22 + 5 unequal charges on the sphere S² with the inverse-cube repulsion 1/r³

27 classical particles lie on the unit sphere in ℝ³: 22 of kind A with charge q = 1 and 5 of kind B with charge q = 3. A pair at chord distance r has the energy qq′ times 1/r³. Enclose the lowest total energy E₀.

Bounds are rounded outwards (lower ones down, upper ones up). Unless stated otherwise, gaps come from the printed bounds.

With t = x·y = 1 − r²/2, two unit charges have f(t) = 1/(2 − 2t)^(3/2). The zonal polynomials of S² are P₁ = t, P₂ = (3t² − 1)/2, P₃ = (5t³ − 3t)/2, P₄ = (35t⁴ − 30t² + 3)/8, … By the addition theorem, Σ_ij z_i z_j P_k(t_ij) ≥ 0 for any weights z.

First take z = q. Then any h = Σ c_k P_k ≤ f with c₁, c₂, … ≥ 0 gives E₀ ≥ [1369c₀ − 67h(1)]/2, as Σq = 37 and Σq² = 67. That is the Delsarte–Yudin problem for M = 1369/67 ≈ 20.433 equal particles. If their low multipoles vanished, a particle's partners would have Σ t^j = M⟨t^j⟩ − 1, with the uniform average ⟨t^j⟩, that is −1, 5.8109, −1, 3.0866, −1, 1.919, … The best h of degree m touches f at the nodes t of their Gauss or Radau rule, with weights w, and proves 33.5 Σ w f. The table skips some m, and uses the unrounded t and w.
m | t (w) | f(t) | lower bound
1 | −0.051 (19.43) | 0.3279 | 213
2 | −1 (4.82), 0.261 (14.62) | 0.1250, 0.5565 | 292
3 | −0.605 (9.55), 0.484 (9.88) | 0.1738, 0.9528 | 371
4 | −1 (2.09), −0.345 (9.69), 0.579 (7.66) | 0.1250, 0.2266, 1.295 | 414.3
5 | −0.799 (5.06), −0.103 (8.29), 0.640 (6.09) | 0.1465, 0.3054, 1.635 | 442.9
7 | −0.965 (1.42), −0.620 (5.45), 0.021 (7.11), 0.662 (5.44) | 0.1283, 0.1715, 0.3651, 1.799 | 452.5

A single h touches f at the same t for all pairs, whatever their charges. Instead give pairs of the kinds a and b their own h_ab = c_ab + Σ G_k[a, b] P_k ≤ f. If the matrices G_k are positive semidefinite, each multipole term T_k = ½ Σ_ij q_i q_j G_k[a_i, a_j] P_k(t_ij) is nonnegative, and E is a constant plus Σ_pairs qq′(f − h_ab) + Σ T_k. A certificate of degree 4, checked in interval arithmetic, is
h_AA = 0.8989 + 1.852 P₁ + 1.774 P₂ + 1.3 P₃ + 0.604 P₄
h_AB = 0.8399 + 1.526 P₁ + 1.323 P₂ + 0.822 P₃ + 0.31 P₄
h_BB = 0.7599 + 1.258 P₁ + 0.987 P₂ + 0.524 P₃ + 0.16 P₄
The G_k pass an exact positivity test, with determinants 0.0011, 0.00061, 0.0055, 0.00054. The constant is qq′c_ab for each pair, less ½q² Σ_k G_k[a, a] for each particle:
E₀ ≥ 231 × 0.8989 + 330 × 0.8399 + 90 × 0.7599 − 11 × 5.53 − 22.5 × 2.929 = 426.4714.

Semidefinite programs give the best certificates. The middle columns are the dual optimum's nearest shell with at least 0.05 partners, as t (partners), and are uncertified.
degree | A around A | A around B | B around B | lower bound | seconds
1 | −0.008 (21) | −0.062 (22) | −0.12 (4) | 214 | 0.06
2 | 0.318 (15.17) | 0.245 (17.67) | 0.164 (2.58) | 294 | 0.09
4 | 0.655 (8.3) | 0.557 (8.37) | 0.436 (1.92) | 426.9 | 0.2
6 | 0.763 (4.86) | 0.641 (7.12) | 0.463 (0.94) | 484.9 | 0.3
9 | 0.78 (3.85) | 0.68 (6.74) | 0.012 (2.35) | 499.10 | 0.3
15 | 0.782 (3.77) | 0.681 (6.73) | 0.014 (2.27) | 499.60 | 0.6
24 | 0.782 (3.77) | 0.681 (6.72) | 0.01 (2.29) | 499.61 | 1.1

The best of 800 numerical descents (point group C1) has its nearest pairs in these ranges (up to four in a row).
pairs | t (partners) | energy of all such pairs
A around A | 0.82 to 0.74 (3.55), 0.64 (0.09), 0.55 (0.09), 0.48 to 0.18 (4.91) | 211.675
A around B | 0.72 to 0.54 (7), 0.28 to 0.14 (4.6), 0.03 to −0.01 (0.4), −0.09 (0.2) | 265.134
B around B | 0.09 to 0.02 (2), −0.07 (0.4), −0.32 (0.4), −0.54 (0.4) | 26.368
So 499.61 ≤ E₀ ≤ 503.18. Relative to the upper bound, the gap is 10% with a single h of degree 7, and with matrices 57% at degree 1, 42% at 2, 15% at 4, 3.6% at 6, 0.81% at 9, 0.71% at 15 and 0.71% at 24.

From unrounded values, the last gap comes from f − h on AA pairs (21%), f − h on AB pairs (19%), T₇ (15%), T₉ (6%) and other terms, each no larger (39% in all). In the degree-24 certificate, the top eigenvectors of G₁, G₂, …, times the charges, weight a B 2.18, 1.93, 1.66, 1.34, 0.98, 0.55, 0.02, −0.74 times as much as an A, against the charge ratio 3.